Ground-space overlaps and the gap of a 5-state chain with a matrix-product ground state

On an infinite chain with the states |0⟩, |1⟩, |2⟩, |3⟩, |4⟩, Ω has amplitudes ⋯A(s₁)A(s₂)⋯, where
A(0) = [[0,0,0], [1,0,0], [0,−1,0]]
A(1) = [[0,0,1], [1,0,0], [0,1,0]]
A(2) = [[0,0,0], [0,1,0], [0,0,−1]]
A(3) = [[0,1,0], [0,0,−1], [−1,0,0]]
A(4) = [[1,0,0], [0,0,0], [0,0,1]]
In H = Σhᵢ, each h projects 2 adjacent sites on the kernel of their density matrix in Ω. Bound the bulk gap Δ.

All bounds are rounded outwards (lower ones down, upper ones up). Percentages come from the printed bounds.

The entries of A(s₁)A(s₂) give the 2-site states that occur in Ω:
(1,1): −|13⟩ + |30⟩ + |31⟩ + |44⟩
(1,2): −|10⟩ + |11⟩ + |32⟩ + |43⟩
(1,3): −|12⟩ + |14⟩ − |33⟩ + |41⟩
(2,1): |04⟩ + |14⟩ + |20⟩ + |21⟩ + |33⟩
(2,2): |03⟩ + |13⟩ + |22⟩ + |30⟩ − |31⟩
(2,3): |01⟩ + |11⟩ − |23⟩ + |32⟩ − |34⟩
(3,1): −|00⟩ − |01⟩ + |10⟩ + |11⟩ + |23⟩ − |34⟩ − |43⟩
(3,2): −|02⟩ + |12⟩ + |20⟩ − |21⟩ − |33⟩ − |40⟩ + |41⟩
(3,3): |03⟩ − |13⟩ + |22⟩ − |24⟩ − |31⟩ − |42⟩ + |44⟩
They span 9 of 25 dimensions. Products of length 2 span all 3×3 matrices and 3 sites have exactly 9 zero-energy states. So on any longer stretch those differ only by their end indices, and Ω is the infinite chain's only one.

Lower bounds. Let εₘ be the least nonzero level of m consecutive terms with open ends. Terms more than 1 apart commute, so their products are ≥ 0, and ‖h‖ ≤ 1. Squaring the block and adding its translates, as Knabe did, then gives Δ ≥ (mεₘ − 1)/(m − 1), which no length below makes positive. A semidefinite program also finds a γ for which H² − γH splits into positive m-term pieces and positive distant products, so Δ ≥ γ.
m | largest matrix | εₘ ≥ | unknowns in the program | γ | seconds
2 | 42 | 0.1743 | 51 | fails (≈ −0.33) | 0.07
3 | 209 | 0.1810 | 2301 | 0.162 | 7

The transfer map E(X) = ΣA(s)XA(s)ᵀ is [[1,1,1], [2,1,1], [1,2,2]] on X₁₁,X₂₂,X₃₃ and [[0,−1,1], [0,−1,1], [−1,1,1]] on X₁₂,X₂₃,X₃₁ (likewise transposed). From (x + 1)²x⁴(x − 1)²(x − 4) = 0 its top eigenvalue is λ = 4, with left eigenvector L = diag(1, 1, 1) and right R = diag(4, 5, 7). The next in modulus is 1, so the correlation length is 0.721.

Inner products of n-site ground states are entries of Eⁿ, here block by block:
E²: [[4,4,4], [5,5,5], [7,7,7]]; [[−1,2,0], [−1,2,0], [−1,1,1]]
E³: [[16,16,16], [20,20,20], [28,28,28]]; [[0,−1,1], [0,−1,1], [−1,1,1]]
They fix δ = ‖G_XY G_YZ − G_XYZ‖, where G projects on the zero-energy states of adjacent stretches X, Y, Z. Following Fannes, Nachtergaele and Werner, cover the chain by blocks XY of m terms, s = |X| = |Z| sites apart. Each is at least εₘ(1 − G), and those projectors add up to an operator with gap at least 1 − 2δ. Averaging over the s placements gives Δ ≥ (s/m)εₘ(1 − 2δ):
2+1+2 sites: δ ≤ 0.664, no bound
2+2+2 sites: δ ≤ 0.247, Δ ≥ (2/3)·0.1810·0.506 ≥ 0.0610
Nachtergaele's martingale method instead sorts an excitation by the leftmost site Z at which it leaves the ground space. If YZ has n sites and m terms, X is infinite and δ√n < 1, then Δ ≥ εₘ(1 − δ√n)²/m:
∞+2+1 sites: δ ≤ 0.286, δ√3 ≤ 0.496, Δ ≥ 0.1743·0.504²/2 ≥ 0.0221
∞+3+1 sites: δ ≤ 0.0425, δ√4 ≤ 0.085, Δ ≥ 0.1810·0.915²/3 ≥ 0.0505

One site has density matrix [[9,−1,0,0,0], [−1,16,0,0,0], [0,0,12,0,−7], [0,0,0,16,0], [0,0,−7,0,11]]/64. A single mode Σₓe^(ikx)(Oₓ − ⟨O⟩)Ω is orthogonal to Ω, so Δ is at most its energy f/S, where f and S are the Fourier sums over all x of ⟨O₀†HOₓ⟩ and of the connected Cₓ = ⟨O₀†Oₓ⟩. The 9 best distinct bounds from the |s⟩⟨t|, with k the best multiple of π/2 or π/3 for each O:
O | ⟨O⟩ | C₀, C₁, C₂ | f | k | S | Δ ≤
|0⟩⟨2| | 0 | 3/16, −5/256, 5/512 | 0.2383 + 0.01485 cos k | π | 33/128 | 0.867
|1⟩⟨0| | −1/64 | 575/4096, −65/4096, −1/4096 | 0.1448 − 0.01553 cos k | π | 703/4096 | 0.935
|1⟩⟨2| | 0 | 3/16, −5/256, 0 | 0.1801 − 0.01703 cos k | π | 29/128 | 0.871
|1⟩⟨3| | 0 | 1/4, −1/128, −1/128 | 0.2466 − 0.006644 cos k | π/2 | 9/34 | 0.932
|1⟩⟨4| | 0 | 11/64, 7/256, 5/512 | 0.1653 + 0.02493 cos k | 0 | 79/320 | 0.771
|2⟩⟨0| | 0 | 9/64, −5/256, 5/512 | 0.179 − 0.0145 cos k | π | 27/128 | 0.918
|3⟩⟨0| | 0 | 9/64, 5/256, 1/128 | 0.1446 + 0.005378 cos k | 0 | 63/320 | 0.762
|3⟩⟨2| | 0 | 3/16, −7/256, 9/1024 | 0.1954 − 0.01102 cos k | π | 127/480 | 0.781
|3⟩⟨4| | 0 | 11/64, 1/64, 7/512 | 0.1833 + 0.02784 cos k | π | 329/1920 | 0.908
Optimizing a plane wave of one tensor that replaces the A's on 1, 2, 3 sites (36, 180, 900 parameters, 6 s) gives Δ ≤ 0.223, 0.200, 0.198 at k = π.

So 0.162 ≤ Δ ≤ 0.198, a width of 18% of the upper bound. Overlapping blocks reach 31% of the upper bound, and the martingale method 26%.